Weighted clusters for the spin-1/2 Heisenberg model on a bond-depleted square lattice, J = (−0.3, 0.3, −1)

Spins 1/2 sit on an infinite square lattice with 1/8 of its bonds removed. Its 2D cell has four sites (A1, A2, B1, B2), and B1(1,0) is B1 shifted by (1,0) cells. Each cell's seven bonds form three symmetry classes:
class 1, J₁ = −0.3: A1–B1, A1–B1(1,0), A2–B2, A2–B2(−1,0) (making chains)
class 2, J₂ = 0.3: A1–B2, A2–B1 (making dimers)
class 3, J₃ = −1: A1–A2(0,−1) (making dimers)
H = Σ J Sᵢ·Sⱼ counts each bond once, with ħ = 1. Bound the ground-state energy per site, e.

Bounds are rounded outwards (lower ones down, upper ones up). Unless stated otherwise, gaps and percentages come from the printed numbers.

Let c₁, c₂, c₃ be the means of ⟨S·S⟩ over each class. Then e = −0.3 c₁ + 0.15 c₂ − 0.25 c₃. Adding angular momenta shows −c₁ ≥ −1/4 on a bond, c₂ ≥ −3/4 on a bond and −c₃ ≥ −1/4 on a bond. Multiplying by 0.3, 0.15 and 0.25 and summing gives e ≥ −0.2500.

Any state bounds e from above. These repeat a unit along the given cell vectors, perhaps with commuting or disjoint gates on top, so that interval arithmetic can evaluate them on the infinite lattice.
optimized unit | repeated by | e ≤
eight unentangled spins | (1,2) (1,0) | −0.175 + 10⁻⁶
eight spins with 14 commuting gates exp(−iθSᶻSᶻ), one a bond, in local axes | (1,2) (1,0) | −0.1852
one 16-site cluster | (2,0) (0,2) | −0.1887
one 16-site cluster joined by four 4-site gates | (2,4) (1,0) | −0.1896

For Anderson's cluster bound, spread one cell's total couplings, −1.2 for c₁, 0.6 for c₂ and −1 for c₃, over the matching terms in a cluster, to make an operator W. Averaged over its symmetry copies, ⟨W⟩ = 4e in the ground state, so e ≥ λ/4 for its lowest eigenvalue λ. The weights can be tuned, and other terms added with weights that cancel over equivalent places, since neither changes that average. These are six of 50 clusters tried with tuned weights, each the best trade-off of bound and simplicity in its size range, except V, picked as a weaker contrast:
I, A1 with its four neighbours and one further site: A1, A2(0,−1), B2, B1(0,−1), B1, B1(1,0)
II, a class-3 bond with two of its six neighbours and four further sites: A1, A2(0,−1), B2, B1(0,−1), A2, A1(0,−1), A2(1,0), A1(−1,−1)
III, A1 with its four neighbours and five further sites: A1, A2(0,−1), B2, B1(0,−1), B1, B1(1,0), A2, A2(1,0), B2(0,−1), B2(−1,−1)
IV, A1 with its four neighbours and seven further sites: A1, A2(0,−1), B2, B1(0,−1), B1, B1(1,0), A2, A2(1,0), B2(0,−1), B2(−1,−1), A1(1,0), A1(−1,0)
V, a class-3 bond with its six neighbours and four further sites: A1, A2(0,−1), B2, B1(0,−1), B1, B1(1,0), B2(0,−1), B2(−1,−1), A2, A1(0,−1), A2(1,0), A1(−1,−1)
VI, a class-3 bond with its six neighbours and eight further sites: A1, A2(0,−1), B2, B1(0,−1), B1, B1(1,0), B2(0,−1), B2(−1,−1), A2, A1(0,−1), A2(1,0), A1(−1,−1), A1(1,0), A1(−1,0), A2(1,−1), A2(−1,−1)

The table has certified lower bounds on e, with the number of free weights in brackets. The gap is from a row's best bound to the best trial state's energy, relative to that energy's magnitude, 0.1896.
cluster | sites | bonds by class | equal weights | tuned weights | added pair terms | added four-site terms | gap | seconds
I | 6 | 2+2+1 | −0.2066 | −0.2044 (1) | −0.2044 (2) | none free | 7.8% | <0.1
II | 8 | 4+2+1 | −0.2007 | none free | none free | none free | 5.9% | <0.1
III | 10 | 6+4+1 | −0.2044 | −0.1994 (4) | −0.1990 (9) | −0.1990 (57) | 5.0% | 0.3
IV | 12 | 8+4+1 | −0.2017 | −0.1983 (5) | −0.1970 (14) | not run | 3.9% | 0.4
V | 12 | 8+6+1 | −0.2068 | −0.1990 (2) | none free | none free | 5.0% | 0.4
VI | 16 | 12+6+3 | −0.2035 | −0.1969 (4) | −0.1960 (9) | not run | 3.4% | 23
On VI, tuned weights close 47% of the gap from −0.2035 and added pair terms 6.5%.

Number the sites of IV from 1 to 12. Each row's terms share its weight evenly.
for | terms | equal weight | mean in a ground state of that W | tuned weight
c₁ | 1–5, 1–6 | −0.3 | 0.199 | −0.49
c₁ | 2–9, 2–10 | −0.3 | 0.229 | −0.25
c₁ | 3–7, 3–8 | −0.3 | 0.203 | −0.31
c₁ | 5–12, 6–11 | −0.3 | 0.213 | −0.15
c₂ | 1–3 | 0.15 | −0.444 | 0.29
c₂ | 2–4 | 0.15 | −0.473 | 0.18
c₂ | 5–7, 6–8 | 0.3 | −0.580 | 0.13
c₃ | 1–2 | −1 | 0.241 | −1
Equal weights let c₂ be −0.580 on 5–7 but −0.444 on the equivalent 1–3. Tuning gives these two terms the weights 0.065 and 0.29, and both means become −0.489 in a mixture of the tuned W's lowest states. For total Sᶻ = 0, 1, 2, 3, 4, W's lowest levels are −0.7932, −0.7932, −0.7932, −0.7459, −0.6749, and no other sector goes below the least of them. With these rounded weights, interval Cholesky factorization proves W ≥ −0.7932, so e ≥ −0.1983.

That optimum still tells apart operators that the lattice makes equivalent. Added terms equalize the sets (a), (b) and (c) in turn, each the best of up to four tried, using four of the nine further free weights.
set | added terms | mean just before its turn | weight
(a) | S·S on 1–11, 1–12 | 0.193 | −0.16
(a) | S·S on 7–8 | 0.216 | 0.16
(b) | S·S on 1–9, 1–10 | 0.213 | −0.128
(b) | S·S on 2–5, 2–6 | 0.217 | 0.078
(b) | S·S on 9–11, 10–12 | 0.248 | 0.05
(c) | S·S on 5–6 | 0.205 | −0.039
(c) | S·S on 9–10 | 0.243 | 0.039
The eight earlier weights are now −0.402, −0.18, −0.614, −0.004, 0.395, 0.142, 0.063, −1. With this rounding, W ≥ −0.7884, so e ≥ −0.1971, a gain of 0.0012. With unrounded weights, the three steps bring 39.5%, 44.5% and 16.0% of the gain. The table's −0.1970 comes from a separate certificate, with all 14 free weights tuned to seven decimals.

The best lower bound is the table's entry for VI with added pair terms, whose certificate isn't printed. So −0.1960 ≤ e ≤ −0.1896, which is 0.0146 to 0.0210 below the unentangled state's −0.175. Quantum Monte Carlo on 896 sites at temperature 1/40 gives an uncertified −0.1913 ± 0.0001, 73% of the way from the lower bound to the upper.
uncertified mean | optimum of cluster VI | best trial state | difference × coefficient in e
c₁ | 0.2210 | 0.2192 | 0.0005
c₂ | −0.4742 | −0.4370 | 0.0056
c₃ | 0.2340 | 0.2334 | 0.0002
The last column adds up to 0.0063, which differs from cluster VI's gap of 0.0064 owing to rounding.

Retuning cluster IV, without added terms, at other values of J₁ gives these bounds, beside its uncertified means:
J₁ | e ≥ | c₁ | c₂ | c₃
−0.9 | −0.3412 | 0.25 | −0.40 | 0.24
−0.7 | −0.2924 | 0.24 | −0.42 | 0.24
−0.5 | −0.2444 | 0.24 | −0.44 | 0.24
−0.1 | −0.1589 | 0.15 | −0.59 | 0.22
0.1 | −0.1617 | −0.22 | −0.56 | 0.22
0.5 | −0.3065 | −0.42 | −0.30 | 0.21
Used as a trial state at another J₁, the original ground state has energy e + (c₁)(J₁ + 0.3), which can't be below that row's bound. Since e ≤ −0.1896, J₁ = −0.1 gives c₁ ≥ (−0.1589 + 0.1896)/0.2 ≥ 0.153.